Contact forces on a line: energy bounds for ABCD with masses 4 : 1 : 3 : 2

Particles on a continuous line, at zero total momentum, have H = Σpᵢ²/2mᵢ − Σgᵢⱼ δ(xᵢ − xⱼ), with ħ = 1, masses m_A = 4, m_B = 1, m_C = 3 and m_D = 2, and couplings g_AB = 2, g_AC = 3, g_AD = 3, g_BC = 0, g_BD = 2 and g_CD = 1. Bound the bottom E of the spectrum of ABCD, and test its stability.

Bounds given as decimals are rounded outwards (lower ones down, upper ones up), and decimal values of ε down. Percentages come from the printed numbers.

Pairs. If the kinetic energy is shared out as Σaᵢⱼpᵢⱼ², with pᵢⱼ conjugate to xᵢ − xⱼ, each attractive pair contributes at least −g²/4a. With μ the reduced mass, the naive a = 1/(6μ) drops the pairs' overall motion, and Hall and Post's a = (mᵢ + mⱼ)/(2μΣm) does not. Their optimized version also mixes spectators' momenta into each pᵢⱼ (particles are numbered alphabetically). Percentages are gaps to the best upper bound, relative to its size.
The attractive pairs AB, AC, AD, BD and CD get a = (5/24, 7/72, 1/8, 1/4, 5/36) and E ≥ −24/5 − 162/7 − 18 − 4 − 9/5 = −1811/35 (132%), or a = (5/16, 49/240, 9/40, 9/40, 5/24) and E ≥ −16/5 − 540/49 − 10 − 40/9 − 6/5 ≥ −29.87 (34%). With p₁₂ = (p₁ − p₂)/2 + (75/178)p₃ + (67/178)p₄, p₁₃ = (p₁ − p₃)/2 + (9/46)(p₂ + p₄), p₁₄ = (p₁ − p₄)/2 + (2/15)p₂ + (4/15)p₃, p₂₄ = (p₂ − p₄)/2 − (59/194)(p₁ + p₃) and p₃₄ = (p₃ − p₄)/2 + (7/78)p₁ − (1/78)p₂, the shares can be a = (0.3339, 0.2558, 0.2964, 0.3493, 0.1044), rounded down, and E ≥ −24.64 (10%).

Orderings. Cut space into the orderings of the particles, and split each contact's g into shares y and y′ for the two orderings that meet there. In one ordering, give the particles numbers u that step up by y from left to right. Completing the squares |∂ᵢΨ + 2mᵢuᵢΨ|², with Σmu shifted to 0, absorbs those shares and leaves the energy ε = −2[Σmu² − (Σmu)²/Σm], so E ≥ min ε. One choice is y = g/2. Another is Barta's, 2mᵢuᵢ = −∂ᵢ ln ψ for ψ = exp(−Σκᵢⱼ|xᵢ − xⱼ|) with κ = μg, and then ε is ψ's local energy. Mirror images are counted together.
Here κ = 8/5 (AB), 36/7 (AC), 4 (AD), 0 (BC), 4/3 (BD) and 6/5 (CD).
ordering | ε for y = g/2 | 2mu from ψ | its ε
ABCD | −36/5 | −376/35, 4/15, 138/35, 98/15 | −27.73
ABDC | −97/4 | −376/35, 4/15, 62/15, 222/35 | −25.44
ACBD | −94/5 | −376/35, 138/35, 4/15, 98/15 | −27.73
ACDB | −421/20 | −376/35, 138/35, 58/15, 44/15 | −877/35
ADBC | −126/5 | −376/35, 22/15, 44/15, 222/35 | −909/35
ADCB | −84/5 | −376/35, 22/15, 222/35, 44/15 | −909/35
BACD | −81/4 | −44/15, −264/35, 138/35, 98/15 | −24.68
BADC | −111/5 | −44/15, −264/35, 62/15, 222/35 | −22.40
BCAD | −126/5 | −44/15, −222/35, 96/35, 98/15 | −475/21
BDAC | −174/5 | −44/15, −58/15, 16/35, 222/35 | −517/35
CABD | −629/20 | −222/35, −16/35, 4/15, 98/15 | −17.44
CBAD | −84/5 | −222/35, −44/15, 96/35, 98/15 | −475/21
Halving is limited by BDAC, where u = (0, 1, 5/2, 4) and E ≥ −2[75 − 24²/10] = −174/5 (56%). Barta's choice is limited by ABCD, and gives E ≥ −27.73 (24%).

Best shares. Maximizing min ε, with y + y′ ≥ g at each contact, is a convex problem, whose solution is rounded here. The last column compares its multipliers with the orderings' probabilities in the best one-term trial state, each rounded so that they add up to 1.
ordering | y | ε | probability
ABCD | 1.406, 0.386, 0.885 | −22.44 | 0.038 / 0.037
ABDC | 1.242, 0.934, 0.115 | −22.44 | 0.036 / 0.035
ACBD | 1.725, −0.386, 1.379 | −22.43 | 0.056 / 0.051
ACDB | 1.73, 0.47, 0.621 | −22.43 | 0.107 / 0.106
ADBC | 1.564, 1.066, −0.402 | −22.45 | 0.041 / 0.038
ADCB | 1.678, 0.53, 0.402 | −22.44 | 0.089 / 0.084
BACD | 0.594, 1.598, 0.766 | −22.44 | 0.124 / 0.120
BADC | 0.758, 1.776, 0.234 | −22.44 | 0.108 / 0.113
BCAD | 0.299, 1.402, 1.322 | −22.45 | 0.137 / 0.130
BDAC | 0.623, 1.224, 1.27 | −22.45 | 0.135 / 0.154
CABD | 1.275, 0.383, 1.377 | −22.44 | 0.069 / 0.074
CBAD | −0.299, 1.617, 1.436 | −22.45 | 0.060 / 0.058
So E ≥ −22.45, and with six decimals in y, E ≥ −22.44 (0.54%, 0.09 s).

Upper bounds. The state exp(−Σ c × gap between neighbours) is continuous if each rate c depends only on the two groups that the gap separates, and an ordering then has weight Π1/c, as does its mirror image.
Barta's ψ has c = 376/35 (A|BCD), 44/15 (B|ACD), 222/35 (C|ABD), 98/15 (D|ABC), 220/21 (AB|CD), 34/5 (AC|BD) and 974/105 (AD|BC), and the weighted mean of its unrounded ε gives E ≤ −22.13. Rates (10, 3.1, 6.9, 6.5, 10, 7.3, 9.2) give −22.24, and a sum of six such terms gives −22.32 (3.2 s).

Result. The same method bounds the fragments, whose energies are the break-up thresholds. For the whole cluster, −22.44 ≤ E ≤ −22.32. The thresholds obey E(ACD) ≥ −17.04, E(ABD) ≥ −11.11, E(ABC) ≥ −9.44 and E(BD) + E(AC) ≥ −9.05, and the rest are no lower than the last, so ABCD is stable by at least 5.2.